Choosing N-representability conditions beyond P, Q and G: 6 electrons in 6 orbitals of FeSi at 2.45 Å

FeSi, with its nuclei 2.45 Å apart along z. We keep 6 electrons in 6 localized RHF/def2-SVP orbitals, and freeze the other 34. Filled in the mean field: 1 = s(Si), 2 = σ(Fe–Si), 3 = p(Si). Empty: 4 = p′(Si), 5 = σ*(Fe–Si), 6 = dπ(Fe).

H = Σ h_pq E_pq + ½ Σ (pq|rs)(E_pq E_rs − δ_qr E_ps), where E_pq = a_p†a_q + b_p†b_q, and a and b annihilate up and down electrons. Our bounds are for this finite model, defined by these rounded integrals, with h_pq = h_qp, (pq|rs) = (qp|rs) = (rs|pq) and all others zero. All energies are in millihartree.
h11 = −1953, h22 = −1579, h33 = −1628, h44 = −1664, h55 = −1458, h66 = −1393, h12 = −184, h15 = 61, h25 = 278, h36 = 11
(11|11) = 403, (11|22) = 241, (11|33) = 331, (11|44) = 368, (11|55) = 303, (11|66) = 209, (22|22) = 300, (22|33) = 252, (22|44) = 239, (22|55) = 258, (22|66) = 351, (33|33) = 323, (33|44) = 306, (33|55) = 268, (33|66) = 250, (44|44) = 374, (44|55) = 278, (44|66) = 210, (55|55) = 279, (55|66) = 269, (66|66) = 824
(12|12) = 22, (13|13) = 61, (14|14) = 78, (15|15) = 57, (16|16) = 5, (23|23) = 21, (24|24) = 10, (25|25) = 64, (26|26) = 7, (34|34) = 18, (35|35) = 13, (36|36) = 31, (45|45) = 14, (46|46) = 1, (56|56) = 4
(11|12) = 11, (11|15) = 23, (11|25) = −90, (11|36) = −31, (22|12) = 30, (22|15) = −41, (22|25) = −13, (22|36) = 28, (33|12) = 25, (33|15) = −11, (33|25) = −62, (33|36) = −16, (44|12) = 20, (44|15) = 2, (44|25) = −78, (44|36) = −23, (55|12) = 16, (55|15) = −8, (55|25) = −47, (55|36) = −1, (66|12) = 18, (66|15) = −48, (66|25) = 46, (66|36) = 119
(12|15) = −30, (12|25) = −15, (12|36) = 2, (13|16) = −16, (13|23) = 16, (13|26) = 2, (13|35) = −6, (14|24) = 10, (14|45) = −4, (15|25) = −6, (15|36) = −12, (16|23) = −2, (23|26) = 3, (23|35) = −9, (23|56) = 2, (24|45) = −10, (25|36) = 23, (26|35) = 1, (26|56) = 3, (34|46) = −4, (35|56) = −3

How cheaply can we bound the energy E of the lowest singlet to within 1? The variational 2-RDM (two-electron reduced density matrix) lower bound, or bootstrap, is a semidefinite program. Its unknowns are the one- and two-body moments (expectation values), and it minimizes ⟨H⟩ under conditions that the true state meets. The moments that it finds, the minimizer, need not be those of any state. They can be taken real, and averaged over spin rotations and the changes of orbitals' signs that leave H unchanged. We start with the sum rules ⟨N⟩ = 6, ⟨E_pq N⟩ = 6⟨E_pq⟩ and ⟨S²⟩ = 0, and with ⟨O†O⟩ ≥ 0 for every O that removes two electrons (the P condition), adds two (Q) or moves one (G). At each step we try further conditions, going on to larger ones, up to a limit, if none gains much. We shortlist them by their results, and from that list keep the cheapest that meets the target, or else the cheapest that gains at least half as much as the best.

For orbital 1, say, α1 = a1†a1, β1 = b1†b1, α1′ = 1 − α1, n1 = E11, m1 = 2 − n1, S1 is its spin, and z1, s1 and d1 project on zero, single and double occupation. A configuration lists the number of electrons in each orbital. The upper bound comes from a trial state, here the lowest singlet eigenvector, at −6242.65. Its main configurations, with their weights rounded down, are 222000 88.2%, 211011 2.6%, 221001 2.1%, 202020 1.5%, 220200 1.4%, 022200 1.3%. Numbers are computed in floating point unless they are called proved. Proved bounds are rounded outwards. Unproved energies and gains can be off by 1 in their last digit, as we round them so that they add up. Working uses the printed numbers, an expectation value given without working uses the unrounded moments, and a 0 may be a small number rounded.

Step 1. P, Q and G give −6248.24, which leaves a gap of 5.59. We show a few of the moments, rounded, in units of 10⁻⁴. We mostly pick ones that differ a lot from the trial state's, or that a test below depends on.
moment | meaning | trial state | minimizer
z2 | σ(Fe–Si) empty | 167 | 312
m1n4 | holes in s(Si) times electrons in p′(Si) | 620 | 854
m3n4 | holes in p(Si) times electrons in p′(Si) | 636 | 1430
n4n6 | electrons in p′(Si) times electrons in dπ(Fe) | 26 | 552
S2·S6 | spin correlation of σ(Fe–Si) and dπ(Fe) | 28 | 87
E41² | a pair from s(Si) to p′(Si) | −2402 | −2675
E52² | a pair from σ(Fe–Si) to σ*(Fe–Si) | −2454 | −3060
Against the trial state, the minimizer changes the terms of H that move no electrons by +6.0. Among the others, it saves most on moving a pair from σ(Fe–Si) to σ*(Fe–Si) (−3.9), then a pair from s(Si) to p′(Si) (−2.1), then two electrons from s(Si) and p(Si) to σ*(Fe–Si) and dπ(Fe) (−2.0).
With K = n4 + n5 + n6 electrons excited, ⟨K(K − 1)⟩/⟨K⟩ would be 1 for double excitations alone. It is 0.97 in the trial state and 1.63 in the minimizer, whose excitations come in larger bunches.

To find the numbered tests, we scan thousands of simple inequalities at the minimizer, and pick a few that it breaks, favouring short ones with a large estimated gain. For contrast, we sometimes add one that it meets.

(1) An odd number of electrons in s(Si), p(Si) and p′(Si) leaves a net spin. With Y = m1 + m3 − n4 − 1 and T = S1 − S3 − S4, Y + 2Tz is odd, so its square is at least 1, and averaging over rotations gives 3Y² + 4T² ≥ 3.
⟨Y²⟩ = ⟨1 − m1 − m3 + 3 n4 + 2 z1 + 2 z3 + 2 d4 + 2 m1m3 − 2 m1n4 − 2 m3n4⟩ = 10000 − 574 − 1316 + 3(821) + 2(252) + 2(369) + 2(395) + 2(402) − 2(854) − 2(1430) = 8841
⟨T²⟩ = ⟨¾ s1 + ¾ s3 + ¾ s4 − 2 S1·S3 − 2 S1·S4 + 2 S3·S4⟩ = ¾(70) + ¾(578) + ¾(32) − 2(17) − 2(8) + 2(29) = 518
⟨3Y² + 4T² − 3⟩ = 3(8841) + 4(518) − 30000 = −1405, which is impossible. The trial state gives 345.

(2) W = S2·S5 − S2·S6 vanishes unless σ(Fe–Si) has an unpaired electron. If only orbital 5 has one too, W ≥ −¾, and if only 6 has, W ≥ −¼. If both have, W is 0 in the quartet and ±½√3 in the doublets. So, rounding down, W ≥ −⅞ s2.
⟨⅞ s2 + S2·S5 − S2·S6⟩ = ⅞(273) + (−211) − 87 ≈ −59, which is impossible. The trial state gives 55. Mixing in 59/114 ≈ 52% of the trial state would repair it, so alone it can close at most that much of the gap.

Erdahl's T2 condition is ⟨O†O + OO†⟩ ≥ 0 for any sum O of products of a creator followed by two annihilators. The three-body terms cancel. T2′ extends T2 by letting each of its two squares add its own single annihilators, on any of the same orbitals, to O. Braces limit O to some orbitals. Three sets in braces give the orbitals for each of O's three factors. We can ask that a few orbitals have a positive reduced density matrix, with only the electron numbers and spins that the other orbitals can complete. Its higher moments are new unknowns, shared with any other condition on those orbitals.
A condition's cost is its number of Lagrange multipliers: one for an equation or inequality, and r(r + 1)/2 for each spin block with r rows, which makes 2034 for P, Q and G. Its least eigenvalue is that of its matrix at the current minimizer, in the moments' units, with a row for each distinct product of operators. Its gain is the rise in the bound when we add it and solve again. A density matrix has a row for each allowed state. Higher moments are chosen to make the least eigenvalue as large as possible, even where kept conditions share them.
To search for good orbitals for a type of condition, we estimate the gains of many choices, solve with up to three of the most promising, and list the best. Other candidates may just take the orbitals of a numbered test. In all we solve with 14 conditions, and list 7.
condition | cost | least eigenvalue | gain
(2) alone | 1 | – | 0.06
T2 on {1,2} | 39 | −9.3 | 0.05
T2 on {1,5}†{1}{2,5} | 46 | −23 | 0.29
(1) for every choice of orbitals | 60 | – | 0.50
T2′ on {1,2} | 81 | −9.3 | 0.05
density matrix of {2,5,6} | 105 | −5.7 | 0.65
density matrix of {1,2,5} | 105 | −6.4 | 0.86
We keep (1) for every choice of orbitals, and the gap falls to 5.09.

Step 2.
moment | meaning | trial state | minimizer
z1 | s(Si) empty | 204 | 256
m1n5 | holes in s(Si) times electrons in σ*(Fe–Si) | 365 | 762
m3n4 | holes in p(Si) times electrons in p′(Si) | 636 | 1325
n4n6 | electrons in p′(Si) times electrons in dπ(Fe) | 26 | 524
E52² | a pair from σ(Fe–Si) to σ*(Fe–Si) | −2454 | −3040
⟨K(K − 1)⟩/⟨K⟩ is 1.62, against 0.97 in the trial state.

(3) An odd number of electrons in s(Si), σ(Fe–Si) and σ*(Fe–Si) leaves a net spin. With Y = m1 + m2 − n5 − 1 and T = S1 + S2 + S5, Y + 2Tz is odd, so 3Y² + 4T² ≥ 3.
⟨Y²⟩ = ⟨1 − m1 − m2 + 3 n5 + 2 z1 + 2 z2 + 2 d5 + 2 m1m2 − 2 m1n5 − 2 m2n5⟩ = 10000 − 600 − 934 + 3(1036) + 2(256) + 2(298) + 2(327) + 2(361) − 2(762) − 2(1424) = 9686
⟨T²⟩ = ⟨¾ s1 + ¾ s2 + ¾ s5 + 2 S1·S2 + 2 S1·S5 + 2 S2·S5⟩ = ¾(88) + ¾(338) + ¾(382) + 2(−22) + 2(−28) + 2(−218) = 70
⟨3Y² + 4T² − 3⟩ = 3(9686) + 4(70) − 30000 = −662, which is impossible. The trial state gives 242. So alone it can close at most 662/904 ≈ 73% of the gap.

(4) This tests the amplitude for moving an electron from s(Si) to σ(Fe–Si) with the T2 operators u = b1†a1a6, v = b1†a2a6 and w = b5†a1a3, writing (u,v) for ⟨u†v + vu†⟩.
(u,u) = ⟨α1β1′α6 + α1′β1α6′⟩ = ⟨½ m1 − z1 + ⅔ S1·S6⟩ = ½(600) − 256 + ⅔(−15) = 34
(v,v) = ⟨β1′α2α6 + β1α2′α6′⟩ = ⟨½ m2 − ¼ m1m2 + ¼ m1n6 − ¼ m2n6 + ⅓ S1·S2 + ⅓ S1·S6 + ⅓ S2·S6⟩ = ½(934) − ¼(361) + ¼(230) − ¼(686) + ⅓(−22) + ⅓(−15) + ⅓(89) ≈ 280
(w,w) = ⟨α1α3β5′ + α1′α3′β5⟩ = ⟨1 − ½ m1 − ½ m3 − ½ n5 + ¼ m1m3 + ¼ m1n5 + ¼ m3n5 + ⅓ S1·S3 + ⅓ S1·S5 + ⅓ S3·S5⟩ = 10000 − ½(600) − ½(1273) − ½(1036) + ¼(370) + ¼(762) + ¼(482) + ⅓(−2) + ⅓(−28) + ⅓(50) ≈ 8956
(u,v) = ⟨−a2†a1 + a2†a1β1′ + a2†a1α6⟩ = ⟨−½ E21 + ½ E21m1 + ⅙ E21n6 − ⅙ E61E26⟩ = −½(355) + ½(110) + ⅙(63) − ⅙(36) = −118
(u,w) = ⟨−a6†b5†b1a3⟩ = ⟨−⅓ E51E63 − ⅙ E61E53⟩ = −⅓(2011) − ⅙(−950) = −512
(v,w) = 0
For O = 17u + 6v + w, (O,O) = 289(34) + 36(280) + 8956 + 204(−118) + 34(−512) + 12(0) = −12618, which is impossible. The trial state gives 4064. So alone it can close at most 12618/16682 ≈ 76% of the gap.

(5) X = n5 + n6 − m2, the electrons in σ(Fe–Si), σ*(Fe–Si) and dπ(Fe) less 2, takes integer values, so X² ≥ X.
⟨X⟩ = ⟨n5 + n6 − m2⟩ = 1036 + 868 − 934 = 970
⟨X²⟩ = ⟨m2 + n5 + n6 + 2 z2 + 2 d5 + 2 d6 − 2 m2n5 − 2 m2n6 + 2 n5n6⟩ = 934 + 1036 + 868 + 2(298) + 2(327) + 2(61) − 2(1424) − 2(686) + 2(530) = 1050
⟨½X(X − 1)⟩ = ½(1050) − ½(970) = 40, so it holds. The trial state gives 162.

We solve with 12 conditions, and list 6.
condition | cost | least eigenvalue | gain
(3) alone | 1 | – | 0.05
(4) alone | 1 | – | 0.19
T2 on {1,2} | 39 | −16 | 0.08
T2 on {1,5}†{1}{2,5} | 46 | −22 | 0.14
density matrix of {1,2,5} | 105 | −6.9 | 0.97
T2′ on {1,5}†{1}{2,5} | 115 | −22 | 0.15
We keep the density matrix of {1,2,5}, and the gap falls to 4.12.

Step 3.
moment | meaning | trial state | minimizer
m3 | holes in p(Si) | 949 | 1286
z1 | s(Si) empty | 204 | 234
n4n6 | electrons in p′(Si) times electrons in dπ(Fe) | 26 | 436
S2·S6 | spin correlation of σ(Fe–Si) and dπ(Fe) | 28 | 108
E63 | an electron from p(Si) to dπ(Fe) | 1912 | 2128
⟨K(K − 1)⟩/⟨K⟩ is 1.41, against 0.97 in the trial state.

(6) This tests the amplitude for moving an electron from s(Si) to σ(Fe–Si) with the T2′ operators u = a2E26, v = E56a5, w = E16a2 and x = m2a6.
(u,u) = ⟨m2 − z2 − 2 S2·S6⟩ = 445
(v,v) = ⟨n5 − d5 − 2 S5·S6⟩ = 890
(w,w) = ⟨m2 − ½ m1m2 + ½ m1n6 − ½ m2n6 − 2 S1·S6⟩ = 682
(x,x) = ⟨m2 + 2 z2⟩ = 1452
(u,v) = ⟨−¼ m2n5 + S2·S5⟩ = −587
(u,w) = ⟨½ m2E21 + E61E26⟩ = 96
(u,x) = ⟨½ m2 + z2⟩ = 726
(v,w) = ⟨−½ E51E25⟩ = 224
(v,x) = ⟨−½ m2n5⟩ = −673
(w,x) = ⟨−½ m2E21 + ½ E61E26⟩ = −49
For O = 4u + 2v − w − x, (O,O) = 16(445) + 4(890) + 682 + 1452 + 16(−587) − 8(96) − 8(726) − 4(224) − 4(−673) + 2(−49) = −1456, which is impossible. The trial state gives 904. So alone it can close at most 1456/2360 ≈ 62% of the gap.

(7) This tests the amplitude for moving an electron from s(Si) to σ(Fe–Si) with the T2 operators u = b1†a1a6, v = b1†a2a6 and w = b2†a1a6.
(u,u) = ⟨α1β1′α6 + α1′β1α6′⟩ = ⟨½ m1 − z1 + ⅔ S1·S6⟩ = 26
(v,v) = ⟨β1′α2α6 + β1α2′α6′⟩ = ⟨½ m2 − ¼ m1m2 + ¼ m1n6 − ¼ m2n6 + ⅓ S1·S2 + ⅓ S1·S6 + ⅓ S2·S6⟩ = 317
(w,w) = ⟨α1β2′α6 + α1′β2α6′⟩ = ⟨½ m1 − ¼ m1m2 − ¼ m1n6 + ¼ m2n6 + ⅓ S1·S2 + ⅓ S1·S6 + ⅓ S2·S6⟩ = 382
(u,v) = ⟨−a2†a1 + a2†a1β1′ + a2†a1α6⟩ = ⟨−½ E21 + ½ E21m1 + ⅙ E21n6 − ⅙ E61E26⟩ = −135
(u,w) = ⟨b2†b1α1′ − b2†b1α6⟩ = ⟨½ E21m1 − ⅓ E21n6 − ⅙ E61E26⟩ = 30
(v,w) = ⟨−a2†b2†b1a1⟩ = ⟨−½ E21²⟩ = −166
For O = 7u + 3v + w, (O,O) = 49(26) + 9(317) + 382 + 42(−135) + 14(30) + 6(−166) = −1737, which is impossible. The trial state gives 791. So alone it can close at most 1737/2528 ≈ 69% of the gap.

T1 is like T2, but for products of three annihilators. Doublet or quartet limits O to that spin.
We solve with 36 conditions, and list 12. From a long list like this one we also drop some at random, but never the best of all.
condition | cost | least eigenvalue | gain
(7) alone | 1 | – | 0.16
(6) alone | 1 | – | 0.06
(4) alone | 1 | – | 0.18
T2′ on {5}†{3,6}{3,6} | 56 | −18 | 0.01
density matrix of {1,2,6} | 105 | −4.9 | 0.30
(7) for every choice of orbitals | 120 | – | 0.16
quartet T2 on {1,2,5}†{1,3,6}{2,3,6} | 171 | −62 | 0.68
T2 on {1,5}†{1,2}{3,6} | 172 | −52 | 0.48
T2 on {1,2,6} | 423 | −31 | 0.18
T2 on {1,2,5}†{3,6}{1,2,5} | 837 | −102 | 1.06
T1 on {1,2,3,5,6} | 875 | −86 | 0.98
T1 on {3,6}{1,2,3,6}{1,2,4,5,6} | 1008 | −86 | 0.92
We keep quartet T2 on {1,2,5}†{1,3,6}{2,3,6}, and the gap falls to 3.44.

Step 4.
moment | meaning | trial state | minimizer
m3 | holes in p(Si) | 949 | 1271
m3n4 | holes in p(Si) times electrons in p′(Si) | 636 | 1178
m3n6 | holes in p(Si) times electrons in dπ(Fe) | 720 | 997
E51m3 | an electron from s(Si) to σ*(Fe–Si), times holes in p(Si) | 143 | 10
E62E53 | electrons from σ(Fe–Si) to dπ(Fe) and from p(Si) to σ*(Fe–Si) | 1158 | 756
Against the trial state, the minimizer changes the terms of H that move no electrons by +6.2. Among the others, it saves most on moving two electrons from σ(Fe–Si) and p(Si) to σ*(Fe–Si) and dπ(Fe) (−1.9), then a pair from σ(Fe–Si) to σ*(Fe–Si) (−1.7), then an electron from p(Si) to dπ(Fe) (−1.7).
⟨K(K − 1)⟩/⟨K⟩ is 1.34, against 0.97 in the trial state.

(8) This tests the amplitude for moving a pair from s(Si) to p(Si) with the T2 operators u = b5†a3a6, v = b1†a3a6, w = b3†a1a6 and x = b3†a5a6.
(u,u) = ⟨α3β5′α6 + α3′β5α6′⟩ = ⟨½ n6 + ¼ m3n5 − ¼ m3n6 − ¼ n5n6 + ⅓ S3·S5 + ⅓ S3·S6 + ⅓ S5·S6⟩ = 27
(v,v) = ⟨β1′α3α6 + β1α3′α6′⟩ = ⟨½ m3 − ¼ m1m3 + ¼ m1n6 − ¼ m3n6 + ⅓ S1·S3 + ⅓ S1·S6 + ⅓ S3·S6⟩ = 176
(w,w) = ⟨α1β3′α6 + α1′β3α6′⟩ = ⟨½ m1 − ¼ m1m3 − ¼ m1n6 + ¼ m3n6 + ⅓ S1·S3 + ⅓ S1·S6 + ⅓ S3·S6⟩ = 245
(x,x) = ⟨β3′α5α6 + β3α5′α6′⟩ = ⟨1 − ½ m3 − ½ n5 − ½ n6 + ¼ m3n5 + ¼ m3n6 + ¼ n5n6 + ⅓ S3·S5 + ⅓ S3·S6 + ⅓ S5·S6⟩ = 8751
(u,v) = ⟨b5†b1α3′ − b5†b1α6⟩ = ⟨⅓ E51m3 − ⅓ E51n6 − ⅙ E53E31 − ⅙ E61E56⟩ = −56
(u,w) = ⟨−a1†b5†b3a3⟩ = ⟨−½ E13E53⟩ = 7
(u,x) = ⟨−a5†b5†b3a3⟩ = ⟨−½ E53²⟩ = 547
(v,w) = ⟨−a3†b3†b1a1⟩ = ⟨−½ E31²⟩ = −210
(v,x) = ⟨−a5†b1†b3a3⟩ = ⟨−½ E13E53⟩ = 7
(w,x) = ⟨−a5†a1 + a5†a1β3′ + a5†a1α6⟩ = ⟨−½ E51 + ⅓ E51m3 + ⅙ E51n6 − ⅙ E53E31 − ⅙ E61E56⟩ = −10
For O = 14u + 10v + 7w − x, (O,O) = 196(27) + 100(176) + 49(245) + 8751 + 280(−56) + 196(7) − 28(547) + 140(−210) − 20(7) − 14(−10) = −15376, which is impossible. The trial state gives 8612.

Three-positivity is ⟨O†O⟩ ≥ 0 for every O with terms of degree one and three, with the three-body moments as new unknowns.
We solve with 17 conditions, and list 8.
condition | cost | least eigenvalue | gain
(8) with any coefficients | 10 | −45 | 0.06
density matrices of all pairs | 225 | −6.4 | 0.00
T2′ on {1,2,5}†{6}{2,5} | 231 | −37 | 0.03
T2 on {1,3,6} | 423 | −37 | 0.01
T2 on {1,2,5}†{3,6}{1,2,5} | 837 | −44 | 0.43
density matrix of {2,3,5,6} | 860 | −2.2 | 0.98
density matrix of {1,3,5,6} | 860 | −2.1 | 0.45
three-positivity on {2,5,6} | 1094 | −21 | 0.10
We keep the density matrix of {2,3,5,6}, and the gap falls to 2.46.

Step 5.
moment | meaning | trial state | minimizer
m3 | holes in p(Si) | 949 | 1239
m1m3 | holes in s(Si) times holes in p(Si) | 85 | 360
n4n5 | electrons in p′(Si) times electrons in σ*(Fe–Si) | 53 | 336
E52 | an electron from σ(Fe–Si) to σ*(Fe–Si) | −1091 | −1179
E31² | a pair from s(Si) to p(Si) | 327 | 411
⟨K(K − 1)⟩/⟨K⟩ is 1.26, against 0.97 in the trial state.

(9) An orbital that is empty or doubly occupied acts as a spin ½ (Anderson's pseudospin), which adding a pair flips. W = ¼[(n1 − 1)(n3 − 1) + (E13² + E31²)] is a product of the pseudospins of s(Si) and p(Si). It is ¼ or −¾ if neither is singly occupied, and otherwise 0. So W ≤ ¼(1 − s3).
⟨¼(1 − s3) − W⟩ = ⟨¼ m1 + ½ z3 − ¼ m1m3 − ½ E31²⟩ = ¼(533) + ½(288) − ¼(360) − ½(411) = −18.25, which is impossible. The trial state gives 42. So alone it can close at most 18.25/60.25 ≈ 30% of the gap.

We solve with 23 conditions, and list 12.
condition | cost | least eigenvalue | gain
(9) alone | 1 | – | 0.02
density matrix of {1,3} | 15 | −11 | 0.03
T2′ on {1,4} | 81 | −3.8 | 0.00
density matrix of {1,2,4} | 105 | −2.9 | 0.18
density matrices of all pairs | 225 | −11 | 0.04
T2 on {1,3,6} | 423 | −44 | 0.07
T2 on {2,4,5}†{4,5}{1,2,5} | 681 | −52 | 0.14
density matrix of {1,3,5,6} | 860 | −2.0 | 0.59
three-positivity on {1,2,4} | 1094 | −21 | 0.15
density matrices of {1,2,4,5} and {1,3,5,6} | 1720 | −2.0 | 0.92
all of T1 | 2695 | −81 | 0.64
quartet T2 on {1,2,3,4,5}†{1,3,4,5,6}{2,3,4,5,6} | 2850 | −52 | 0.60
The last addition has raised the gain of the density matrices of all pairs from 0.00 to 0.04. We keep the density matrix of {1,3,5,6}, and the gap falls to 1.87.

Step 6.
moment | meaning | trial state | minimizer
m3 | holes in p(Si) | 949 | 1219
n4 | electrons in p′(Si) | 614 | 774
n6 | electrons in dπ(Fe) | 628 | 790
E52 | an electron from σ(Fe–Si) to σ*(Fe–Si) | −1091 | −1172
E52E63 | electrons from σ(Fe–Si) to σ*(Fe–Si) and from p(Si) to dπ(Fe) | −3014 | −3343

We solve with 12 conditions, and list 7.
condition | cost | least eigenvalue | gain
density matrices of {1,2,3}, {1,2,4}, {1,4,5} and {3,4,6} | 420 | −1.1 | 0.13
T2 on {1,2,5}†{3,6}{1,2,5} | 837 | −11 | 0.10
quartet T2 on {1,5,6}†{1,3,4,5,6}{2,3,4,5,6} | 1035 | −7.0 | 0.09
density matrices of {1,2,4,5} and {1,3,5,6} | 1720 | −0.92 | 0.33
T2 on {1,2,4,5} | 2380 | −20 | 0.09
all of T1 | 2695 | −37 | 0.23
three-positivity on {1,2,5,6} | 5732 | −7.4 | 0.70
We keep three-positivity on {1,2,5,6}, and the gap falls to 1.17.

Step 7.
moment | meaning | trial state | minimizer
m3 | holes in p(Si) | 949 | 1152
n4 | electrons in p′(Si) | 614 | 745
m3n4 | holes in p(Si) times electrons in p′(Si) | 636 | 883
E52 | an electron from σ(Fe–Si) to σ*(Fe–Si) | −1091 | −1138
E63 | an electron from p(Si) to dπ(Fe) | 1912 | 2001
Against the trial state, the minimizer changes the terms of H that move no electrons by +4.85. Among the others, it saves most on moving an electron from σ(Fe–Si) to σ*(Fe–Si) (−1.48), then an electron from p(Si) to dπ(Fe) (−0.97), then two electrons from σ(Fe–Si) and p(Si) to σ*(Fe–Si) and dπ(Fe) (−0.75).

We solve with 7 conditions, and list 5.
condition | cost | least eigenvalue | gain
density matrices of all pairs | 225 | −0.22 | 0.00
density matrix of {1,2,3,6} | 860 | −0.70 | 0.33
density matrices of {1,2,4,5} and {1,3,5,6} | 1720 | −0.96 | 0.27
T2′ on {1,3,5}†{1,2,5}{2,3,6} | 2191 | −8.9 | 0.07
T2 on {1,2,3,6}†{1,2,5,6}{1,3,5,6} | 5098 | −19 | 0.07
We keep the density matrix of {1,2,3,6}, and the gap falls to 0.84.

These seven additions cost 8648, and meet the target. Leaving out each addition in turn would lose 0.00, 0.02, 0.00, 0.86, 0.44, 0.51 and 0.33. So quartet T2 on {1,2,5}†{1,3,6}{2,3,6}, the costliest that the target can spare, could now be dropped, which would save 171 and leave a gap of 0.84. For comparison, P, Q and G would leave 2.86 with all of T1 at a cost of 2695, or 0.78 with all of T2′ at a cost of 30201.

For the conditions that we kept, the Lagrange multipliers write H as a constant plus terms with nonnegative expectation values (a sum-of-squares certificate, too long to print). Rounding them and the trial state, checking in exact arithmetic and rounding the result outwards proves −6243.49 ≤ E ≤ −6242.64.
Evaluating the certificate in the trial state shows where the remaining gap is, rounded so as to add up: 0.05 in P, 0.17 in Q, 0.35 in G, 0.01 in the density matrix of {1,2,5}, 0.06 in the density matrix of {2,3,5,6}, 0.06 in the density matrix of {1,3,5,6}, 0.09 in three-positivity on {1,2,5,6} and 0.05 in the density matrix of {1,2,3,6}. The other conditions have under 0.01 each.